Temple–Kato bounds from the top down for a quadratic-plus-quartic potential on the line

(a) A particle on the line has H = −d²/dx² + V with V = x⁴/2 − x²/4 (ħ²/2m = 1). E₀ < E₁ < … are its levels among even states. Starting from a crude lower bound on E₂, enclose E₁ and then E₀.
(b) E₀ < E₁ < … are its levels among odd states. The rest is as in (a).

Bounds are rounded outwards (lower ones down, upper ones up), and energy variances are rounded up. Gaps and percentages come from the rounded numbers as printed.

(a) By symmetry all formulas are written for x > 0.

The harmonic potential V₀ = 9x²/4 has levels eₙ = (3/2)(4n + 1). Since
  V − V₀ + 25/8 = x⁴/2 − 5x²/2 + 25/8 = (1/2)(x² − 5/2)² ≥ 0
min–max gives E₂ ≥ 27/2 − 25/8 = 83/8.

Write η for a state's mean energy and σ² for its variance. For χ = (x² − 1/2)φ with φ = e^(−3x²/4), (H − 5)χ = (x⁶/2 − 11x⁴/4 + 15x²/4 − 1/4)φ. Averaging over the normalized φ², ⟨xⁿ⁺²⟩/⟨xⁿ⟩ = (n + 1)/3, so ⟨x²⟩ = 1/3, ⟨x⁴⟩ = 1/3, ⟨x⁶⟩ = 5/9, ⟨x⁸⟩ = 35/27, ⟨x¹⁰⟩ = 35/9 and ⟨x¹²⟩ = 385/27. Then
  ‖χ‖² = ⟨x⁴ − x² + 1/4⟩ = 1/3 − 1/3 + 1/4 = 1/4
  (χ, (H − 5)χ) = ⟨x⁸/2 − 3x⁶ + 41x⁴/8 − 17x²/8 + 1/8⟩ = 35/54 − 5/3 + 41/24 − 17/24 + 1/8 = 23/216
  ‖(H − 5)χ‖² = ⟨x¹²/4 − 11x¹⁰/4 + 181x⁸/16 − 167x⁶/8 + 247x⁴/16 − 15x²/8 + 1/16⟩ = 385/108 − 385/36 + 6335/432 − 835/72 + 247/48 − 5/8 + 1/16 = 25/48
so η₁ = 5 + (23/216)/(1/4) = 293/54 and σ₁² = (25/48)/(1/4) − (23/54)² = 2773/1458. As (H − E₁)(H − 83/8) ≥ 0, E₁ ≥ 293/54 − (2773/1458)/(83/8 − 293/54) = 10779/2138 > 5.0416.

Now E₁ ≥ 5 serves in Temple's inequality for the lowest level. For ψ = (1 + x²/2)φ with φ = e^(−7x²/8), (H − 1)ψ = (x⁶/4 − 37x⁴/32 + 9x²/16 − 1/4)φ. Averaging over the normalized φ², ⟨xⁿ⁺²⟩/⟨xⁿ⟩ = 2(n + 1)/7, so ⟨x²⟩ = 2/7, ⟨x⁴⟩ = 12/49, ⟨x⁶⟩ = 120/343, ⟨x⁸⟩ = 240/343, ⟨x¹⁰⟩ = 4320/2401 and ⟨x¹²⟩ = 95040/16807. Then
  ‖ψ‖² = ⟨x⁴/4 + x² + 1⟩ = 3/49 + 2/7 + 1 = 66/49
  (ψ, (H − 1)ψ) = ⟨x⁸/8 − 21x⁶/64 − 7x⁴/8 + 7x²/16 − 1/4⟩ = 30/343 − 45/392 − 3/14 + 1/8 − 1/4 = −503/1372
  ‖(H − 1)ψ‖² = ⟨x¹²/16 − 37x¹⁰/64 + 1657x⁸/1024 − 365x⁶/256 + 229x⁴/256 − 9x²/32 + 1/16⟩ = 5940/16807 − 4995/4802 + 24855/21952 − 5475/10976 + 687/3136 − 9/112 + 1/16 = 79529/537824
so η = 1 + (−503/1372)/(66/49) = 1345/1848 and σ² = (79529/537824)/(66/49) − (503/1848)² < 0.0357. Thus E₀ ≥ 1345/1848 − 0.0357/(5 − 1345/1848) > 0.7194.

Since E₀ ≤ 1345/1848, also (H − 1345/1848)(H − E₁) ≥ 0, and χ gives Kato's E₁ ≤ 293/54 + (2773/1458)/(293/54 − 1345/1848) < 5.8308.

So 0.7194 ≤ E₀ ≤ 0.7279, a gap of 1.1% of the zero-point energy (0.754). Numerically (uncertified) E₀ ≈ 0.72299. On the same scale the lower bound misses it by 0.48%, and the upper by 0.65%. The interval 5.0416 ≤ E₁ ≤ 5.8308, around the numerical 5.51967, is 16% of the numerical spacing. Note that η₁ ≈ 5.42593 lies below E₁, so it is no upper bound.

(b) Writing ψ = xf(|x|) makes f a radial function in 3 dimensions, with ∇²f = f″ + 2f′/x and weight x². Below, x stands for |x|.

The harmonic potential V₀ = 9x²/4 has levels eₙ = (3/2)(4n + 3). Since
  V − V₀ + 25/8 = x⁴/2 − 5x²/2 + 25/8 = (1/2)(x² − 5/2)² ≥ 0
min–max gives E₂ ≥ 33/2 − 25/8 = 107/8.

For χ = (x² − 7/6)φ with φ = e^(−3x²/4), (H − 9)χ = (x⁶/2 − 37x⁴/12 + 53x²/12 − 3/4)φ. Averaging over the normalized φ², ⟨xⁿ⁺²⟩/⟨xⁿ⟩ = (n + 3)/3, so ⟨x²⟩ = 1, ⟨x⁴⟩ = 5/3, ⟨x⁶⟩ = 35/9, ⟨x⁸⟩ = 35/3, ⟨x¹⁰⟩ = 385/9 and ⟨x¹²⟩ = 5005/27. Then
  ‖χ‖² = ⟨x⁴ − 7x²/3 + 49/36⟩ = 5/3 − 7/3 + 49/36 = 25/36
  (χ, (H − 9)χ) = ⟨x⁸/2 − 11x⁶/3 + 577x⁴/72 − 425x²/72 + 7/8⟩ = 35/6 − 385/27 + 2885/216 − 425/72 + 7/8 = −7/72
  ‖(H − 9)χ‖² = ⟨x¹²/4 − 37x¹⁰/12 + 2005x⁸/144 − 2015x⁶/72 + 3475x⁴/144 − 53x²/8 + 9/16⟩ = 5005/108 − 14245/108 + 70175/432 − 70525/648 + 17375/432 − 53/8 + 9/16 = 2863/1296
so η₁ = 9 + (−7/72)/(25/36) = 443/50 and σ₁² = (2863/1296)/(25/36) − (7/50)² < 3.17. As (H − E₁)(H − 107/8) ≥ 0, E₁ ≥ 443/50 − 3.17/(107/8 − 443/50) > 8.157.

Now E₁ ≥ 8 serves in Temple's inequality for the lowest level. For f = φ = e^(−5x²/8), (H − 15/4)f = (x⁴/2 − 29x²/16)φ. Averaging over the normalized φ², ⟨xⁿ⁺²⟩/⟨xⁿ⟩ = 2(n + 3)/5, so ⟨x²⟩ = 6/5, ⟨x⁴⟩ = 12/5, ⟨x⁶⟩ = 168/25 and ⟨x⁸⟩ = 3024/125. Then
  (f, (H − 15/4)f) = ⟨x⁴/2 − 29x²/16⟩ = 6/5 − 87/40 = −39/40
  ‖(H − 15/4)f‖² = ⟨x⁸/4 − 29x⁶/16 + 841x⁴/256⟩ = 756/125 − 609/50 + 2523/320 = 14019/8000
so η = 15/4 − 39/40 = 111/40 and σ² = 14019/8000 − (39/40)² = 3207/4000. Thus E₀ ≥ 111/40 − (3207/4000)/(8 − 111/40) > 2.621.

Since E₀ ≤ 111/40, also (H − 111/40)(H − E₁) ≥ 0, and χ gives Kato's E₁ ≤ 443/50 + 3.17/(443/50 − 111/40) < 9.381.

So 2.621 ≤ E₀ ≤ 2.775, a gap of 5.6% of the height above the bottom of the well (2.76). Numerically (uncertified) E₀ ≈ 2.7243. On the same scale the lower bound misses it by 3.7%, and the upper by 1.8%. The interval 8.157 ≤ E₁ ≤ 9.381, around the numerical 8.7458, is 20% of the numerical spacing.